Ising model on the two-layer bcc(110) film, with J₁, J₁′, J₂′ and J₃

The infinite two-layer bcc(110) film consists of the integer points (x, y, z) with z = 0 or 1 and x + y + z even, with metric R² = x² + 2y² + 2z². Each site has a spin σ = ±1, and H = Σ J σᵢσⱼ, counting each pair once, with couplings labelled by symmetry class.

class | R² | example | pairs per site
1 | 3 | (0,0,0) to (1,1,0), Δz = 0 | 2
1′ | 3 | (0,0,0) to (1,0,1), Δz = ±1 | 1
2′ | 4 | (0,0,0) to (2,0,0), Δz = 0 | 1
3 | 8 | (0,0,0) to (2,1,1), Δz = ±1 | 2

Bound the ground-state energy per site, E₀, for (J₁, J₁′, J₂′, J₃) = (3, −1, 1, 1), (−8, 2, 9, −1), (3, −1, 1, −1) and (3, 2, 3, 2).

With spatial averages C = ⟨σᵢσⱼ⟩, the energy per site is E = 2J₁C₁ + J₁′C₁′ + J₂′C₂′ + 2J₃C₃. An inequality that holds in every state of a small cluster can be averaged over all the cluster's symmetry images. That makes it a linear constraint on these moments in any configuration, periodic or not. Below, a, b, c, … are the values on a cluster's sites, in order, and brackets give the classes of their pairs. Each step adds a constraint that the last optimum violates, and minimizes E again. The steps were picked from a wider search, with the final certificate known.

For (3, −1, 1, 1), E = 6C₁ − C₁′ + C₂′ + 2C₃. Term by term, E ≥ −10 at the moments (C₁, C₁′, C₂′, C₃) = (−1, 1, −1, −1).
On the triangle a (0,0,0), b (2,0,0), c (1,0,1) [ac, bc in class 1′; ab in 2′], ⟨(a+b−c)²⟩ = 3 − 4C₁′ + 2C₂′ ≥ 1, as the sum is odd, so L₁ = 1 − 2C₁′ + C₂′ ≥ 0. It was −2 at the last optimum; now linear programming gives E ≥ −9 at (−1, 0, −1, −1).
On the triangle a (0,0,0), b (1,1,0), c (−1,0,1) [ab in 1; ac in 1′; bc in 3], (a+b+c)² ≥ 1 gives L₂ = 1 + C₁ + C₁′ + C₃ ≥ 0. It was −1; now E ≥ −8 at (−1, 1, 1, −1).
The certificate is E + 8 = L₁ + L₂ + 5(1 + C₁) + (1 + C₃), in which no term is negative. From above, a search of periodic cells suggests σ = −1 only where y ≡ 0 mod 2 (4-site cell). Per cell 8 of 8, 0 of 4, 0 of 4 and 8 of 8 pairs are antiparallel, which matches the optimum, so E₀ = −8.
Relative to the ordering energy (a uniformly random configuration’s energy minus this one’s), 8, the gap went 25%, 13%, 0, and dropping one constraint reopens it to 25% (L₁) or 13% (L₂). For general couplings the multipliers are J₂′ on L₁, J₁′ + 2J₂′ on L₂, 2J₁ − J₁′ − 2J₂′ on (1 + C₁) and 2J₃ − J₁′ − 2J₂′ on (1 + C₃). Varying J₃ alone, the proof holds for J₃ ≥ 1/2.

For (−8, 2, 9, −1), E = −16C₁ + 2C₁′ + 9C₂′ − 2C₃. With L₁ and L₂, E ≥ −29 at (1, −1, −1, 1).
On (0,0,0), (2,0,0), (1,1,0) [ac, bc in 1; ab in 2′], (a+b−c)² ≥ 1 gives L₃ = 1 − 2C₁ + C₂′ ≥ 0. It was −2; now E ≥ −13 at (0, −1, −1, 1).
On the sites of L₂, (a−b+c)² ≥ 1 gives L₄ = 1 − C₁ + C₁′ − C₃ ≥ 0. It was −1; now E ≥ −11 at (0, −1, −1, 0).
The certificate is E + 11 = 7L₃ + 2L₄ + 2(1 + C₂′). Take σ = −1 only where x + 2y ≡ 0, 1 mod 4 (8-site cell). Per cell 8 of 16, 4 of 8, 8 of 8 and 0 of 16 pairs are antiparallel, and the moments are (0, 0, −1, 1), so E₀ = −11.
Relative to the ordering energy, 11, the gap went 164%, 18%, 0, and dropping one constraint reopens it to 127% (L₃) or 18% (L₄). The simpler choice of σ = −1 only where z ≡ 1 mod 2 (2-site cell) has moments (1, −1, 1, −1), so the certificate's nonzero term is 1 + C₂′ = 2, and it lies 2·2 = 4 above the lower bound.

For (3, −1, 1, −1), E = 6C₁ − C₁′ + C₂′ − 2C₃. With L₁ to L₄, E ≥ −9 at (−1, 0, −1, 1).
On the sites of L₂, (a+b−c)² ≥ 1 gives L₅ = 1 + C₁ − C₁′ − C₃ ≥ 0. It was −1; now E ≥ −8 at (−1, −1, −1, 1).
On the sites of L₃, (a+b+c)² ≥ 1 gives L₆ = 1 + 2C₁ + C₂′ ≥ 0. It was −2; now E ≥ −6 at (−1, −1, 1, 1).
The certificate is E + 6 = L₅ + L₆ + 3(1 + C₁) + (1 − C₃). Take σ = −1 only where x ≡ 0 mod 2 (4-site cell). Per cell 8 of 8, 4 of 4, 0 of 4 and 0 of 8 pairs are antiparallel, which matches the optimum, so E₀ = −6.
Relative to the ordering energy, 6, the gap went 50%, 33%, 0, and dropping one constraint reopens it to 33% (L₅) or 33% (L₆). As C₂′ = 1 + L₆ − 2(1 + C₁), and C₂′ ≤ 1 always, any configuration within ε of E₀ has 1 − (2/3)ε ≤ C₂′ ≤ 1.

For (3, 2, 3, 2), E = 6C₁ + 2C₁′ + 3C₂′ + 4C₃. With L₁ to L₆, E ≥ −7 at (0, 0, −1, −1).
The certificate is E + 7 = L₁ + 4L₂ + L₆ + (1 + C₂′). Take σ = −1 only where x ≡ 0, 1 mod 4 (8-site cell). Per cell 8 of 16, 4 of 8, 8 of 8 and 16 of 16 pairs are antiparallel, which matches the optimum, so E₀ = −7.
Relative to the ordering energy, 7, dropping one constraint reopens the gap to 29% (L₂) or 29% (L₆). Dropping just L₁ costs nothing. For general couplings the multipliers are (2J₃ − J₁′)/2 on L₁, 2J₃ on L₂, J₁ − J₃ on L₆ and (J₁′ + 2J₂′ − 2J₁)/2 on (1 + C₂′). Varying J₁′ alone, the proof holds for 0 ≤ J₁′ ≤ 4. Below 0 the structure is beaten by σ = −1 only where y ≡ 0 mod 2 (4-site cell), with moments (−1, 1, 1, −1).

The searches whose results were kept took 0.7 s.